Quantum bond vibrations in an acyclic C₁₄H₁₆ skeleton

In a Su–Schrieffer–Heeger model without Coulomb terms, 14 π electrons in all, each of spin ½, move on 14 carbon atoms, bonded along 1–2–3–4–5–6–7–8, 3–14, 4–13, 5–10–11–12, 6–9. The one-electron matrix h has −t on each of the 13 bonds, and each t is the coordinate of its own untruncated oscillator, with the potential (t − 1)²/κ and the quantum ω. In units of an unstrained bond's hopping, κ = 0.5 and ω = 0.05. Enclose the ground energy E, counted from the free oscillators' zero-point energy.

Bounds are rounded outwards (lower ones down, upper ones up), and both terms of a bond's energy are rounded so as to lower it. The tables' gaps come from the printed numbers.

At t = 1, det(x + h) = x¹⁴ − 13x¹² + 62x¹⁰ − 137x⁸ + 146x⁶ − 72x⁴ + 15x² − 1. The occupied Hückel levels are −2.280, −1.819, −1.491, −1.142, −0.742, −0.543, −0.352, which before rounding give −16.735. A Lewis structure that doubles 1–2, 3–14, 4–13, 5–10, 6–9, 7–8, 11–12, at t = 1.5, gives E ≤ −7·2.5 = −17.5.

At any geometry the electrons' energy is at least −tr|X|, with X = h − μ, and tr|X| ≤ tr(A + XA⁻¹X)/2 for every matrix A > 0. That is quadratic in the t's, so H lies above a set of softened harmonic oscillators. For μ = 0 and a diagonal A, each atom adds −A/2. A bond gains −ct², with c the mean of 1/A on its two atoms, and its ground energy is −c/(1 − κc) + (ω/2)(√(1 − κc) − 1).
A = 1.9, as in McClelland's bound, gives E ≥ −14·0.95 − 13(0.7143 + 0.0036) = −22.6327. Better, take A = 1.4 on the six atoms with one bond, 1.9 on the four atoms with two bonds and 2.3 on the four atoms with three bonds:
three bonds of type 1–2: c = 165/266, 1 − κc = 367/532, energy −0.8992 − 0.0043
three bonds of type 1–3: c = 185/322, 1 − κc = 459/644, energy −0.8062 − 0.0039
one bond of type 2–2: c = 10/19, 1 − κc = 14/19, energy −0.7143 − 0.0036
three bonds of type 2–3: c = 210/437, 1 − κc = 332/437, energy −0.6326 − 0.0033
three bonds of type 3–3: c = 10/23, 1 − κc = 18/23, energy −0.5556 − 0.0029
So E ≥ −(6·1.4 + 4·1.9 + 4·2.3)/2 − 3·0.9035 − 3·0.8101 − 1·0.7179 − 3·0.6359 − 3·0.5585 = −22.0419.

From above, relaxing the bonds to t = 1 + κp, with p the bond order, moves the levels to −2.88, −2.37, −2.00, −1.60, −1.13, −0.87, −0.59, at an elastic cost of 3.113. From the unrounded levels, that determinant gives E ≤ −19.790, and mixing in states with one phonon and one electron–hole pair gives E ≤ −19.803 (20 ms). The unrounded levels' HOMO–LUMO gap goes from 0.704 to 1.186. The tables give upper minus lower bound relative to the upper bound's gain over Hückel, here 3.068. The choice A = |X|, with μ at the Fermi level, makes the inequality exact at one geometry. At the relaxed one its diagonal is 1.37, 1.79, 2.06, 2.05, 1.95, 2.07, 1.78, 1.37, 1.23, 1.63, 1.83, 1.30, 1.24, 1.26. The first two rows are worked above, and each later bound is a separate certificate with a full matrix A.
A | E ≥ | gap
a number | −22.6327 | 92%
by number of bonds | −22.0419 | 73%
|X| with every t ≈ 1.32 | −20.157 | 12%
|X| at the relaxed geometry | −19.859 | 1.8%
optimized (6 ms) | −19.858 | 1.8%

At the relaxed geometry the comparison potential touches the true one and is convex, so for classical nuclei that geometry is the global minimum (to 10⁻⁶ in energy). The optimized A leaves frequencies of 0.68, 0.71, 0.72, 0.74, 0.76, 0.78, 0.78, 0.82, 0.84, 0.85, 0.86, 0.88, 0.88 times ω. Against the determinant it loses 0.068, 0.39% of that in the potential's minimum and 99.61% in zero-point energy, while the phonon admixture gains 0.013. Uncertified:
bonds | Hückel p | relaxed t | mean t in the lower bound
1–2 | 0.91 | 1.47 | 1.46
2–3, 4–5, 6–7 | 0.41 | 1.18 | 1.18
3–4 | 0.37 | 1.16 | 1.16
3–14 | 0.83 | 1.44 | 1.43
4–13 | 0.82 | 1.43 | 1.43
5–6 | 0.40 | 1.18 | 1.18
5–10 | 0.73 | 1.39 | 1.39
6–9 | 0.81 | 1.43 | 1.43
7–8 | 0.91 | 1.47 | 1.47
10–11 | 0.50 | 1.22 | 1.22
11–12 | 0.86 | 1.45 | 1.45

one change | range of relaxed t | E ≥, relaxed A | E ≥, optimized A | E ≤ | gap
ω = 0.03 | as above | −19.832 | −19.832 | −19.798 | 1.1%
ω = 0.3 | as above | −20.198 | −20.189 | −19.860 | 11%
ω = 0.5 | as above | −20.469 | −20.445 | −19.900 | 17%
ω = 1 | as above | −21.147 | −21.058 | −19.979 | 33%
κ = 0.1 | 1.04 to 1.09 | −17.353 | −17.353 | −17.339 | 2.3%
κ = 0.2 | 1.07 to 1.18 | −17.975 | −17.975 | −17.948 | 2.2%
κ = 0.3 | 1.10 to 1.28 | −18.599 | −18.599 | −18.562 | 2.0%
κ = 1.2 | 1.33 to 2.15 | −24.361 | −24.360 | −24.260 | 1.3%
κ = 1.5 | 1.39 to 2.44 | −26.328 | −26.327 | −26.214 | 1.2%